A sum of squares for two coupled anharmonic coordinates

(a) A particle in two dimensions has H = −∇² + V with V = x⁴/2 + y⁴/4 − xy²/4 − x²/4 (ħ²/2m = 1). E₀ is its lowest energy. Enclose E₀ between a sum of squares and a Gaussian.
(b) As in (a), with V = 2x⁴ + y⁴/4 − xy²/4 − x²/4.
(c) As in (a), with V = 9x⁴ + y⁴/4 − xy²/4 − x²/4.

Bounds are rounded outwards (lower ones down, upper ones up). Gaps and percentages come from the rounded numbers as printed.

(a) For any real vector field W, H = ΣAᵢ†Aᵢ + U with Aᵢ = ∂ᵢ + Wᵢ and U = V + div W − |W|². So E₀ ≥ min U.

W = (x/2, y/2) has div W = 1 and |W|² = x²/4 + y²/4, so
  U = x⁴/2 + y⁴/4 − xy²/4 − x²/2 − y²/4 + 1
    = (1/2)(x² − 3/4)² + (1/4)(y² − x/2 − 1/2)² + (3/16)(x − 1/3)² + 61/96
and E₀ ≥ 61/96 > 0.63.

W = (2x/3 − 1/6, 2y/3) has div W = 4/3 and |W|² = 4x²/9 + 4y²/9 − 2x/9 + 1/36, so
  U = x⁴/2 + y⁴/4 − xy²/4 − 25x²/36 − 4y²/9 + 2x/9 + 47/36
    = (1/2)(x² − 143/180)² + (1/4)(y² − x/2 − 8/9)² + 3x²/80 + 17117/21600
and E₀ ≥ 17117/21600 > 0.79.

Upper bound. Let ψ² be Gaussian with variances (α, β) and mean (x₀, 0), so that its kinetic energy is 1/(4α) + 1/(4β). Here ⟨V⟩ = x₀⁴/2 + 3x₀²α + 3α²/2 + 3β²/4 − x₀β/4 − x₀²/4 − α/4. With α = 1/2, β = 1/2 and x₀ = 0, E₀ ≤ (1/2 + 1/2) + (3/8 + 3/16 − 1/8) = 23/16 < 1.44.

So 0.79 ≤ E₀ ≤ 1.44, a gap of 45% of the zero-point energy (1.43). Numerically (uncertified) E₀ ≈ 1.383. On the same scale the lower bounds 0.63 and 0.79 miss it by 53% and 41%, and the upper by 4.0%.

(b) W = (2x/3, 2y/3) has div W = 4/3 and |W|² = 4x²/9 + 4y²/9, so
  U = 2x⁴ + y⁴/4 − xy²/4 − 25x²/36 − 4y²/9 + 4/3
    = 2(x² − 17/72)² + (1/4)(y² − x/2 − 8/9)² + (3/16)(x − 16/27)² + 7453/7776
and E₀ ≥ 7453/7776 > 0.95.

W = (x, y/2) has div W = 3/2 and |W|² = x² + y²/4, so
  U = 2x⁴ + y⁴/4 − xy²/4 − 5x²/4 − y²/4 + 3/2
    = 2(x² − 3/8)² + (1/4)(y² − x/2 − 1/2)² + (3/16)(x − 1/3)² + 109/96
and E₀ ≥ 109/96 > 1.13.

W = (4x/3 − 1/12, 2y/3) has div W = 2 and |W|² = 16x²/9 + 4y²/9 − 2x/9 + 1/144, so
  U = 2x⁴ + y⁴/4 − xy²/4 − 73x²/36 − 4y²/9 + 2x/9 + 287/144
    = 2(x² − 79/144)² + (1/4)(y² − x/2 − 8/9)² + 5x²/48 + 1375/1152
and E₀ ≥ 1375/1152 > 1.19.

W = (7x/6 − y²/12, 2y/3) has div W = 11/6 and |W|² = y⁴/144 − 7xy²/36 + 49x²/36 + 4y²/9, so
  U = 2x⁴ + 35y⁴/144 − xy²/18 − 29x²/18 − 4y²/9 + 11/6
    = 2(x² − 4/9)² + (35/144)(y² − 4x/35 − 32/35)² + (103/630)(x − 16/103)² + 20543/16686
and E₀ ≥ 20543/16686 > 1.23.

Upper bound. Here ⟨V⟩ = 2x₀⁴ + 12x₀²α + 6α² + 3β²/4 − x₀β/4 − x₀²/4 − α/4. With α = 1/4, β = 1/2 and x₀ = 0, E₀ ≤ (1 + 1/2) + (3/8 + 3/16 − 1/16) = 2.

So 1.23 ≤ E₀ ≤ 2.00, a gap of 40% of the zero-point energy (1.94). Numerically (uncertified) E₀ ≈ 1.928. On the same scale the lower bounds 0.95, 1.13, 1.19 and 1.23 miss it by 50%, 41%, 38% and 36%, and the upper by 3.7%.

(c) W = (2x/3, 2y/3) has div W = 4/3 and |W|² = 4x²/9 + 4y²/9, so
  U = 9x⁴ + y⁴/4 − xy²/4 − 25x²/36 − 4y²/9 + 4/3
    = 9(x² − y²/18 − 17/324)² + (2/9)(y² − 9x/16 − 161/144)² + x²y² + (23/128)(x − 7/9)² + 1195/1296
and E₀ ≥ 1195/1296 > 0.92.

W = (2x, y/2) has div W = 5/2 and |W|² = 4x² + y²/4, so
  U = 9x⁴ + y⁴/4 − xy²/4 − 17x²/4 − y²/4 + 5/2
    = 9(x² − 19/72)² + (1/4)(y² − x/2 − 1/2)² + (7/16)(x − 1/7)² + 7265/4032
and E₀ ≥ 7265/4032 > 1.80.

W = (2x − 1/20, y/2) has div W = 5/2 and |W|² = 4x² + y²/4 − x/5 + 1/400, so
  U = 9x⁴ + y⁴/4 − xy²/4 − 17x²/4 − y²/4 + x/5 + 999/400
    = 9(x² − 1/4)² + (1/4)(y² − x/2 − 1/2)² + (3/16)(x + 1/5)² + 373/200
and E₀ ≥ 373/200 > 1.86.

Upper bound. Here ⟨V⟩ = 9x₀⁴ + 54x₀²α + 27α² + 3β²/4 − x₀β/4 − x₀²/4 − α/4. With α = 1/6, β = 1/2 and x₀ = 0, E₀ ≤ (3/2 + 1/2) + (3/4 + 3/16 − 1/24) = 139/48 < 2.90.

So 1.86 ≤ E₀ ≤ 2.90, a gap of 37% of the zero-point energy (2.83). Numerically (uncertified) E₀ ≈ 2.829. On the same scale the lower bounds 0.92, 1.80 and 1.86 miss it by 67%, 36% and 34%, and the upper by 2.5%.